A three-state model of the C3–C6 spin correlation in o-xylylene, bounded by hand

o-Xylylene, C₈H₈, is the planar ring C(CH₂)–C(CH₂)–CH–CH–CH–CH, numbered 1 to 6 in that order, with C7 on C1 and C8 on C2. The ring atoms lie on a circle in the yz plane, with z pointing from its centre to the middle of C1–C2 and numbers increasing from +z towards +y, and outside bonds are radial (120° angles within substituents). Its bonds, and their symmetric copies, are C1–C2 = 1.52, C2–C3 = 1.46, C3–C4 = 1.36, C4–C5 = 1.45, C1–C7 = 1.36 and C–H = 1.09 Å. Take the Coulomb Hamiltonian Ĥ of 8 π electrons (48 more are frozen) in 8 orbitals: π₁² π₂² π₃² π₄² of Hartree–Fock (RHF) in cc-pVDZ, and the 4 virtual π combinations closest to the STO-3G space. A is the C3–C6 spin correlation, the scalar product of the π spins on the two atoms. Atomic orbitals are the valence STO-3G functions, projected on the active orbitals and Löwdin-orthogonalized.

Keep only the RHF determinant Φ and the normalized parts π₄² → π₅² of ĤΦ and π₂ π₄ → π₅ π₆ of AΦ. In that order, rounding defines a finite model. With rows separated by semicolons, the energy above Φ's, in 0.01 Eh, is
H = [0, 5, 7; 5, 41, −11; 7, −11, 80],
and A = −0.03282 + 0.001B, with
B = [0, 25, 75; 25, 15, −38; 75, −38, −86].
Enclose ⟨B⟩ in the lowest eigenvector ψ of H, whose eigenvalue is E₀. Bounds are rounded outwards.

The bounds on s² and 2sΔ, and the second proof's energy U, are rounded up before they are used. Widths and the percentage come from the printed numbers.

Without its first row and column, H has Gershgorin discs that start at 41 − 11 = 30 and 80 − 11 = 69. By interlacing, its second eigenvalue is at least β = 30. The discs of B give −199 ≤ B ≤ 100. A trial vector with mean energy U and variance σ² is within an angle of ψ whose sine s obeys s² ≤ σ²/(σ² + (β − U)²). If B has mean b and variance Δ² in it, splitting ψ along and across it gives b − 2sΔ − s²(b + 199) ≤ ⟨B⟩ ≤ b + 2sΔ + s²(100 − b).

Φ itself has U = b = 0, σ² = 5² + 7² = 74 and Δ² = 25² + 75² = 6250. So s² ≤ 74/(74 + 30²) ≈ 0.0760, 2sΔ ≤ 43.6, and ⟨B⟩ lies in [−59, 52].

First-order perturbation theory gives (1, −5/41, −7/80), and 20 times that rounds to v = (20, −2, −2). Then v·v = 408, Hv = (−24, 40, 2) and Bv = (−200, 546, 1748), so U = −564/408 ≈ −1.38235, σ² = 2180/408 − U² ≈ 3.4322, b = −8588/408 ≈ −21.049 and Δ² = 3393620/408 − b² ≈ 7875. So s² ≤ 3.4322/(3.4322 + 31.382²) ≈ 0.00348, 2sΔ ≤ 10.5, and ⟨B⟩ lies in [−33, −10].

Correcting each entry but the first by its residual over H_ii − U gives (20, −2 − 37.2/42.4, −2 + 0.8/81.4), and 5 times that rounds to v = (100, −14, −10). Then v·v = 10296, Hv = (−140, 36, 54) and Bv = (−1100, 2670, 8892), so U = −15044/10296 ≈ −1.461150, σ² = 23812/10296 − U² ≈ 0.17778, b = −236300/10296 ≈ −22.951 and Δ² = 87406564/10296 − b² ≈ 7963. So s² ≤ 0.17778/(0.17778 + 31.461²) ≈ 0.000180, 2sΔ ≤ 2.40, and ⟨B⟩ lies in [−25.4, −20.5].

Correcting each entry but the first by its residual over H_ii − U gives (100, −14 − 15.5/42.5, −10 − 39.4/81.5), and 5 times that rounds to v = (500, −72, −52). Then v·v = 257888, Hv = (−724, 120, 132) and Bv = (−5700, 13396, 44708), so U = −377504/257888 ≈ −1.4638293, σ² = 556000/257888 − U² ≈ 0.013179, b = −6139328/257888 ≈ −23.806 and Δ² = 2210748080/257888 − b² ≈ 8006. So s² ≤ 0.013179/(0.013179 + 31.464²) ≈ 1.34×10⁻⁵, 2sΔ ≤ 0.656, and ⟨B⟩ lies in [−24.5, −23.1].

A second proof needs no gap. If H + λB − L is positive, its mean in ψ gives λ⟨B⟩ ≥ L − E₀ ≥ L − U, with U = −1.46382 from the last v. Each L is just under the lowest eigenvalue of H + λB, found numerically, at the best of 12 round λ of each sign. For λ = 0.001 and L = −1.48826 that matrix is [1.48826, 5.025, 7.075; 5.025, 42.50326, −11.038; 7.075, −11.038, 81.40226]. Eliminating from the last row up, exactly but shown rounded, leaves [0.873343, 5.984357; 5.984357, 41.006527], and finally 0.873343 − 5.984357²/41.006527 ≈ 6×10⁻⁶. All pivots are positive, so ⟨B⟩ ≥ (−1.48826 + 1.46382)/0.001 = −24.44.

For λ = −0.001 and L = −1.44004 that matrix is [1.44004, 4.975, 6.925; 4.975, 42.42504, −10.962; 6.925, −10.962, 81.52604]. Eliminating from the last row up, exactly but shown rounded, leaves [0.851815, 5.906136; 5.906136, 40.951088], and finally 0.851815 − 5.906136²/40.951088 ≈ 8×10⁻⁶. All pivots are positive, so ⟨B⟩ ≤ (−1.44004 + 1.46382)/(−0.001) = −23.78.

The second proof's interval is 2.1 times narrower than the first proof's best. Together they put ⟨B⟩ in [−24.44, −23.78], and this model's ⟨A⟩ in [−0.05726, −0.0566]. Diagonalization (uncertified) gives E₀ = −1.46402, a second eigenvalue of 39.2 against β = 30, and ⟨B⟩ = −24.111, of whose size the width is 2.7%. With all ¹A₁ states of these orbitals, ⟨A⟩ would be −0.0710; the bounds cover neither the truncation nor the rounding.